An off-centre donor in a parabolic wire

The confinement has ω_x = 0.5 and ω_y = 0.5. In effective atomic units and without spin, H = ½p² + 0.125(x − 1)² + 0.125y² − 1/r. Enclose E, the lowest level with odd parity under y → −y and odd parity under z → −z, in the 3D continuum.

Bounds, including intermediate ones, are rounded outwards (lower ones down, upper ones up), and each ε up to which W ≥ 0 is proved is rounded down. Gaps and percentages come from the printed numbers.

Expanded, H = H₀ − 1/r with H₀ = ½p² + 0.125ρ² − 0.25x + 0.125, where ρ² = x² + y². Its normal modes have Ω = 0.5 along x; Ω = 0.5 along y, with one quantum of 0.5 for the odd parity, and motion along z is free. So its spectrum in the sector starts at E₀ = 1.

Dropping the harmonic terms leaves the Coulomb level n = 3, so E ≥ −1/18. Giving 0.15p² to the attraction puts its level n = 3 at −(1/18)/0.3. Then H₀ − 0.15p² starts at 1·√0.7 ≥ 0.8366. Together, E ≥ 0.6514. From above, the trial function r² e^(−λr) with nℓ, abs(m) = 3d, 1 has ⟨H⟩ = 0.5λ² − (1/3)λ + 0.125 + 1/λ², and λ = 1.3 gives E ≤ 1.1284.

To prove E ≥ ε, show that H − ε has no negative eigenvalue. For a share t of the kinetic energy, write H − ε = [t(p² + λ²)/2 − 1/r] + W. The bracket is diagonal in the Sturmians, which are Coulomb functions with the common exponent λ and ⟨1/r⟩ = 1. Its entries are tλn − 1, with n = radial nodes + ℓ + 1, so only the first few are negative. If W ≥ 0, then W ≥ WP(PWP)⁻¹PW for any projector P (Aronszajn), and with P on a few Sturmians that leaves a finite matrix. For one function φ, with w = ⟨s, Wφ⟩ on each Sturmian s, the determinant changes sign, so that one negative eigenvalue is lifted, if ⟨φ, Wφ⟩ + Σw²/(tλn − 1) < 0. Sturmians left out of a table have w = 0.

Take t = 0.181, λ = 1.5 and ε = 0.68. Then H₀ − 0.0905p² starts at 1·√0.819 ≥ 0.90498. That is at least ε + tλ²/2 = 0.883625, so W ≥ 0. For the single Sturmian φ with nℓ, abs(m) = 3d, 1,
  Wφ = [3.6855/r − 1.68 + 0.125ρ² − 0.25x]φ.
The table has each operator's element between s and φ at λ = 1. By scaling, w is their sum with the weights −1.68/1.5 = −1.12, 0.125/1.5³ ≈ 0.037037 and −0.25/1.5² ≈ −0.11111, plus 3.6855 for s = φ.
s (nℓ, abs(m)) | overlap | ρ² | x | w | tλn − 1 | w²/(tλn − 1)
3d, 1 | 3 | 24 | 0 | 1.214 | −0.1855 | −7.945
4d, 1 | −√6/2 | −12√6 | 0 | 0.2831 | 0.086 | 0.9319
4f, 2 | 0 | 0 | −2√6 | 0.5443 | 0.086 | 3.445
5d, 1 | 0 | 24√21/7 | 0 | 0.5819 | 0.3575 | 0.9472
5f, 2 | 0 | 0 | √3 | −0.1924 | 0.3575 | 0.1035
5g, 1 | 0 | −30√14/7 | 0 | −0.5939 | 0.3575 | 0.9866
6d, 1 | 0 | −6√14/7 | 0 | −0.1188 | 0.629 | 0.02244
6g, 1 | 0 | 6√35/7 | 0 | 0.1878 | 0.629 | 0.05607
The last column and ⟨φ, Wφ⟩ = 1.214 add up to −0.24 < 0. That lifts the bracket's only negative entry, so E ≥ 0.68.

Now P takes all Sturmians with n ≤ N. The upper bound is Rayleigh–Ritz's in the same shells, with its own λ, and both are checked in interval arithmetic.
N | functions | λ | t | lower | upper | gap/binding | seconds, given λ
3 | 1 | 1.4 | 0.2 | 0.69 | 1.13 | 2.3 | 0.01
4 | 3 | 1.2 | 0.22 | 0.716 | 0.99 | 1.4 | 0.01
5 | 7 | 1.5 | 0.16 | 0.736 | 0.902 | 0.85 | 0.01
7 | 22 | 1.5 | 0.14 | 0.769 | 0.838 | 0.35 | 0.02
9 | 50 | 1.5 | 0.13 | 0.786 | 0.818 | 0.16 | 0.02
12 | 125 | 2 | 0.079 | 0.7995 | 0.8083 | 0.045 | 0.06
16 | 308 | 2 | 0.077 | 0.8042 | 0.80583 | 0.0084 | 0.3
19 | 525 | 2 | 0.077 | 0.80505 | 0.80551 | 0.0024 | 0.9
The binding energy obeys 0.19449 ≤ E₀ − E ≤ 0.19495, and relative gaps use its lower end. The earlier lower bounds fall short of the best upper one by 443% (free atom), 79% (shared kinetic energy) and 65% (one-function projection).

Keeping only the lowest angular momenta, at N = 16 and the same λ, with t searched afresh:
max ℓ | its weight in ψ at N = 19 (uncertified) | lower | upper
2 | 0.5572 | 0.67 | 1.07
3 | 0.1072 | 0.712 | 0.96
4 | 0.1911 | 0.745 | 0.880
5 | 0.0454 | 0.761 | 0.851
6 | 0.0549 | 0.773 | 0.832

At N = 16 and λ = 2, a small t leaves more Sturmians with tλn < 1, and a large t makes W ≥ 0 fail sooner:
t | 1/(tλ) | W ≥ 0 is proved up to ε = | lower
0.008 | 62.5 | 0.9799 | none found
0.02 | 25.0 | 0.9499 | none found
0.04 | 12.5 | 0.8997 | 0.789
0.077 | 6.49 | 0.8067 | 0.8042
0.15 | 3.33 | 0.6219 | 0.621

The best Ritz function's moments (uncertified), with the first trial's in brackets, are ⟨1/r⟩ ≈ 0.286 (0.433), ⟨x²⟩ ≈ 1.80 (1.18), ⟨y²⟩ ≈ 2.86 (3.55), ⟨z²⟩ ≈ 13.8 (3.55) and ⟨x⟩ ≈ 0.911 (0).

Other levels, bounded the same way:
sector | level | lower | upper | level − E ≥ | ≤
even in y, even in z | 1 | −0.24520 | −0.24516 | −1.05071 | −1.05021
even in y, odd in z | 1 | 0.26240 | 0.26260 | −0.54311 | −0.54245
odd in y, even in z | 1 | 0.58131 | 0.58133 | −0.22420 | −0.22372

Varying the offset, which leaves E₀ the same:
offset | binding at least | at most
0.1 | 0.2060 | 0.2073
0.6 | 0.2016 | 0.2030
1 | 0.19449 | 0.19495
1.3 | 0.1868 | 0.1888